Bottom of the lowest band, from local energies, in a tetragonal lattice with space group P4̄2c

A particle in the infinite continuum has H = −∇² + V, where

V = 0.4 C₁ − 0.5 C₂ − 0.2 C₃
C₁ = cos x + cos y
C₂ = cos x sin z − cos y sin z
C₃ = sin 2x sin y cos z − sin x sin 2y cos z

The coordinates are the phases bᵢ·r of the cell's reciprocal basis, so ∇² = ∂x² + ∂y² + 1.5∂z², with energies in units of ħ²b₁²/2m. Reciprocal vectors G = (h, j, l) have integer entries, and |G|² = h² + j² + 1.5l². Bound the least energy E₀, which is measured from V's mean.

Bounds are rounded outwards (lower ones down, upper ones up). Percentages come from the printed numbers.

Term by term V ≥ −(0.4×2 + 0.5×2 + 0.2×2) = −2.2, and subdividing the cell proves V ≥ v = −1.01. To improve on E₀ ≥ −1.01, write H = (∇ + ∇S)†·(∇ + ∇S) + ε, with S real and periodic. Here ε = V + ∇²S − |∇S|² is the local energy of exp(−S). The first term is nonnegative and annihilates exp(−S), so min ε ≤ E₀ ≤ max ε (Barta).

Build S from C₁, C₂ and C₃. Each symmetrized wave C below has −∇²C = tC, so its coefficient in ∇Cᵢ·∇Cⱼ is that in CᵢCⱼ times (tᵢ + tⱼ − t)/2.

wave | t | size at most
C₁ | 1 | 2
C₂ | 2.5 | 2
C₃ | 6.5 | 2
C₄ = cos x cos y | 2 | 1
C₅ = cos 2x + cos 2y | 4 | 2
C₆ = cos 2x sin z − cos 2y sin z | 5.5 | 2
C₇ = cos 2z | 6 | 1
C₈ = cos x cos y cos 2z | 8 | 1
C₉ = sin x sin y sin 2z | 8 | 1
C₁₀ = cos 3x cos y + cos x cos 3y | 10 | 2
C₁₁ = cos 2x cos 2z + cos 2y cos 2z | 10 | 2
C₁₂ = sin 3x sin y cos z − sin x sin 3y cos z | 11.5 | 2
C₁₃ = sin 2x sin 2y sin 2z | 14 | 1
C₁₄ = cos 4x + cos 4y | 16 | 2
C₁₅ = cos 3x cos y cos 2z + cos x cos 3y cos 2z | 16 | 2
C₁₆ = sin 3x sin y sin 2z + sin x sin 3y sin 2z | 16 | 2
C₁₇ = cos 3x cos 3y | 18 | 1
C₁₈ = cos 4x cos 2y + cos 2x cos 4y | 20 | 2
C₁₉ = cos 4x cos 2z + cos 4y cos 2z | 22 | 2
C₂₀ = cos 3x cos 3y cos 2z | 24 | 1
C₂₁ = cos 4x cos 2y cos 2z + cos 2x cos 4y cos 2z | 26 | 2

C₁² = 1 + 2 C₄ + (1/2) C₅, so |∇C₁|² = 1 − (1/2) C₅
C₁C₂ = (1/2) C₆, so ∇C₁·∇C₂ = −(1/2) C₆
C₁C₃ = (1/2) C₁₂, so ∇C₁·∇C₃ = −C₁₂
C₂² = 1/2 − C₄ + (1/4) C₅ − (1/2) C₇ + C₈ − (1/4) C₁₁, so |∇C₂|² = 5/4 − (3/2) C₄ + (1/8) C₅ + (1/4) C₇ − (3/2) C₈ + (5/8) C₁₁
C₂C₃ = (1/2) C₉ − (1/2) C₁₃ + (1/4) C₁₆, so ∇C₂·∇C₃ = (1/4) C₉ + (5/4) C₁₃ − (7/8) C₁₆
C₃² = 1/4 − (1/4) C₄ − (1/8) C₅ + (1/4) C₇ − (1/4) C₈ + (1/4) C₁₀ − (1/8) C₁₁ − (1/8) C₁₄ + (1/4) C₁₅ − (1/4) C₁₇ + (1/8) C₁₈ − (1/8) C₁₉ − (1/4) C₂₀ + (1/8) C₂₁, so |∇C₃|² = 13/8 − (11/8) C₄ − (9/16) C₅ + (7/8) C₇ − (5/8) C₈ + (3/8) C₁₀ − (3/16) C₁₁ + (3/16) C₁₄ − (3/8) C₁₅ + (5/8) C₁₇ − (7/16) C₁₈ + (9/16) C₁₉ + (11/8) C₂₀ − (13/16) C₂₁

For S = s₁C₁ + s₂C₂ + s₃C₃, ε has mean −s₁² − 1.25 s₂² − 1.625 s₃², and its terms include C₁ times 0.4 − s₁, C₂ times −0.5 − 2.5 s₂ and C₃ times −0.2 − 6.5 s₃.

The coefficients 0.4, −0.2 and −2/65 would make ∇²S cancel V. Tuned for a term-by-term estimate, S = 0.37 C₁ − 0.2 C₂ − 0.031 C₃ gives
ε = −0.188461625 + 0.03 C₁ + 0.0015 C₃ + 0.061321375 C₄ + 0.0639905625 C₅ − 0.074 C₆ − 0.010840875 C₇ + 0.060600625 C₈ − 0.0031 C₉ − 0.000360375 C₁₀ − 0.0248198125 C₁₁ − 0.02294 C₁₂ − 0.0155 C₁₃ − 0.0001801875 C₁₄ + 0.000360375 C₁₅ + 0.01085 C₁₆ − 0.000600625 C₁₇ + 0.0004204375 C₁₈ − 0.0005405625 C₁₉ − 0.001321375 C₂₀ + 0.0007808125 C₂₁.
The waves add up to at most 0.6148 in size, so E₀ ≥ −0.804.

Tuned for the true minimum, S = 0.29 C₁ − 0.16 C₂ − 0.03 C₃ gives
ε = −0.1175625 + 0.11 C₁ − 0.1 C₂ − 0.005 C₃ + 0.0396375 C₄ + 0.03935625 C₅ − 0.0464 C₆ − 0.0071875 C₇ + 0.0389625 C₈ − 0.0024 C₉ − 0.0003375 C₁₀ − 0.01583125 C₁₁ − 0.0174 C₁₂ − 0.012 C₁₃ − 0.00016875 C₁₄ + 0.0003375 C₁₅ + 0.0084 C₁₆ − 0.0005625 C₁₇ + 0.00039375 C₁₈ − 0.00050625 C₁₉ − 0.0012375 C₂₀ + 0.00073125 C₂₁.
Subdivision proves −0.278 ≤ ε ≤ 0.23 everywhere.

Since min ε is concave in S, it can be maximized numerically, and then proved by subdivision. The listed waves join S in order of their terms' sizes in the last ε above. The shortfall is measured from the upper end of −0.19004 ≤ E₀ ≤ −0.19003, which Ritz's method and a Schur complement give in 485 fully symmetric functions (the ground state is positive, so it has that symmetry).

waves in S | rounded coefficients of C₁, C₂, C₃ | E₀ ≥ | relative shortfall | time
C₁, C₂ and C₃ | 0.28, −0.16, −0.030 | −0.278 | 46% | 0.4 s
+ C₅, C₆ | 0.31, −0.17, −0.028 | −0.247 | 30% | 0.4 s
+ C₄, C₈, C₁₂ | 0.34, −0.18, −0.030 | −0.235 | 24% | 0.9 s
+ C₇, C₉, C₁₁, C₁₃, C₁₆ | 0.35, −0.19, −0.030 | −0.205 | 7.9% | 0.6 s
+ C₁₀, C₁₄, C₁₅, C₁₇, C₁₈, C₁₉, C₂₀, C₂₁ | 0.35, −0.19, −0.030 | −0.203 | 6.8% | 0.8 s
+ 21 more from the previous row's ε | 0.37, −0.19, −0.030 | −0.1934 | 1.8% | 1.8 s

The dual of the first row minimizes the energy over densities subject only to the uncertainty relation ⟨−∇²⟩ ≥ (1/4) ⟨C₁⟩²/⟨1 − (1/2) C₅⟩ and those for other mixtures of C₁, C₂ and C₃. These means are uncertified:

mean of | relaxed density | ground state
C₁ | −0.87 | −0.66
C₂ | 0.17 | 0.16
C₃ | 0.022 | 0.013
−∇² | 0.16 | 0.16

Second-order perturbation theory gives −0.4²×1/1 − 0.5²×(1/2)/2.5 − 0.2²×(1/4)/6.5 ≈ −0.2115, which is provably too low, by about 11% of |E₀|.